Onsager's bound for 30 ions in a quartic trap

30 classical point ions move in three dimensions, each of charge q = 1. A pair at distance r has the energy qq′/r, and the trap gives each particle ρ⁴/4 + 2ρ²/2, where ρ is its distance from the centre. Enclose the lowest energy E₀.

Bounds are rounded outwards (lower ones down, upper ones up). Gaps come from the printed bounds.

Onsager's idea is to smear each charge over a ball of radius a. By Newton's theorem that can only lower the repulsions, and it adds the self-energy 3q²/(5a). The result is a charged fluid, whose energy is convex in its density, so it can't lie below the fluid's equilibrium.

Averaging over the ball takes ρ² to ρ² + (3/5)a² and ρ⁴ to ρ⁴ + 2a²ρ² + (3/7)a⁴. With a = 0.57 (the best in a scan by steps of 0.01), a ball in the well W = ρ⁴/4 + 1.6751ρ²/2 thus has the true trap energy plus 0.17458. In equilibrium Gauss's law puts the charge y = ρ²W′ = ρ⁵ + 1.6751ρ³ within ρ, so the fluid runs from ρ = 0 to R = 1.81906, where y = 30. Its energy ∫ (y/ρ + W) dy is the rise of 0.694444ρ⁹ + 2.69213ρ⁷ + 2.52536ρ⁵ between them, which is 379.17 with the unrounded edges and coefficients. Correcting 30 trap energies, and removing 30 self-energies of 1.0526, gives E₀ ≥ 342.35. These other radii do worse:
a | coefficient of ρ²/2 | outer edge | self-energy | lower bound
0.27 | 1.9271 | 1.798 | 2.2222 | 319.5
0.37 | 1.8631 | 1.803 | 1.6216 | 334.4
0.47 | 1.7791 | 1.81 | 1.2766 | 340.6
0.67 | 1.5511 | 1.83 | 0.8955 | 341.1
0.77 | 1.4071 | 1.842 | 0.7792 | 338.0
0.97 | 1.0591 | 1.873 | 0.6186 | 327.3
In every row, the inner edge is 0.

The best of 300 numerical descents gives 342.35 ≤ E₀ ≤ 343.81. Its particles lie at these ρ:
fluid | crystal | 2a | median distance to the nearest particle
0.00–1.82 | 1 at 0.00, 29 at 1.45 | 1.14 | 0.91

Overlapping balls account for 6.4% of the gap (uncertified, from unrounded values): 72 pairs within 1.14, the closest at 0.91. The rest is the smeared crystal's energy above the fluid's. Relative to the correlation energy, 46.05, by which the crystal undercuts the 389.86 of a fluid in the true trap, the gap is 3.2%.